A waveguide of width 3 with two bulges

x | 0 | 3 | 4 | 6 | 8 | 12 | 13 | 16
ceiling | 3 | 6 | 5 | 5 | 2 | 4 | 6 | 3
floor | 0 | 0 | 0 | 0 | 0 | 0 | 0 | 0

Two hard walls run straight between these heights, and level beyond them. Bound the eigenvalues λₙ of −∇² below the continuum.

Bounds are rounded outwards (lower ones down, upper ones up), and all levels with the potential V are rounded down. Gaps and percentages come from the printed numbers.

The continuum's edge is π²/9 = 1.096623. A cross-section of width w costs at least V = π²/w², so the lowest level of −f″ + Vf is a lower bound. Trial states f(x) times the local transverse ground state instead see W = V + (π²(a² + ab + b²)/3 + (a − b)²/4)/w², where a and b are the floor's and ceiling's slopes. So every level of −f″ + Wf is an upper bound (Born–Huang).

x | w | a, b | Ww²
0 to 3 | 3 to 6 | 0, 1 | 4π²/3 + 1/4 = 13.41
3 to 4 | 6 to 5 | 0, −1 | 4π²/3 + 1/4 = 13.41
4 to 6 | 5 | 0, 0 | π² = 9.870
6 to 8 | 5 to 2 | 0, −3/2 | 7π²/4 + 9/16 = 17.83
8 to 12 | 2 to 4 | 0, 1/2 | 13π²/12 + 1/16 = 10.75
12 to 13 | 4 to 6 | 0, 2 | 7π²/3 + 1 = 24.03
13 to 16 | 6 to 3 | 0, −1 | 4π²/3 + 1/4 = 13.41

At the energy edge − κ², the solution that decays on the left starts with f′/f = κ. By Sturm, a level lies lower exactly if f has a node or ends with f′/f < −κ. In unit steps, integrate with each step's least V at κ = 0.8, and with its largest W at κ = 0.62. The integration carries unrounded values.

to x | w there | least V | f′/f | largest W | f′/f
1 | 4 | 0.617 | 0.541 | 1.490 | 0.831
2 | 5 | 0.395 | 0.308 | 0.838 | 0.529
3 | 6 | 0.274 | 0.085 | 0.536 | 0.219
4 | 5 | 0.274 | −0.100 | 0.536 | 0.026
5 | 5 | 0.395 | −0.182 | 0.395 | −0.320
6 | 5 | 0.395 | −0.301 | 0.395 | −1.056
7 | 7/2 | 0.395 | −0.525 | 1.456 | −3.106
8 | 2 | 0.806 | −0.399 | 4.459 | node
9 | 5/2 | 1.579 | 0.615 | 2.689 | –
10 | 3 | 1.097 | 0.759 | 1.721 | –
11 | 7/2 | 0.806 | 0.638 | 1.195 | –
12 | 4 | 0.617 | 0.492 | 0.878 | –
13 | 6 | 0.274 | 0.195 | 1.502 | –
14 | 5 | 0.274 | 0.001 | 0.536 | –
15 | 4 | 0.395 | −0.062 | 0.838 | –
16 | 3 | 0.617 | 0.095 | 1.490 | –

The first ends above −0.8 with no node, so no level is below 0.4566. The second has a node, so λ₁ ≤ 0.7123. These and finer steps give these levels, where with V only the first is a bound:

step | levels with V | with W
1 | 0.4632, 0.5482, 0.8197, 1.0433 | 0.7075, 1.0813
1/4 | 0.5004, 0.6110, 0.8986, 1.096593 | 0.6366, 0.9132
1/32 | 0.5132, 0.6340, 0.9238 | 0.6196, 0.8719, 1.0839

Cutting off a lead 1.5 widths down with a Robin wall of coefficient κ leaves a tail that costs at least its threshold minus κ². So λₙ is at least the smaller of that and the cut region's n-th level, which finite elements bound by Lehmann–Goerisch. The same functions, with tails that decay at the rate κ, give upper bounds. Binding is the edge minus the upper bound.

n | κ | lower | upper | binding/edge | gap/binding
1 | 0.726 | 0.569364 | 0.569366 | 48.1% | 0.00038%
2 | 0.5993 | 0.737366 | 0.737369 | 32.8% | 0.00084%
3 | 0.2511 | 1.03351 | 1.03353 | 5.75% | 0.032%

Neumann cuts at x = 0 and 16 leave level 4 at or above 1.229, so exactly three levels lie below the edge. Of the binding energies of the first three, in steps of 1/32, V gives 111%, 129% and 274%, and W gives 90%, 63% and 20%.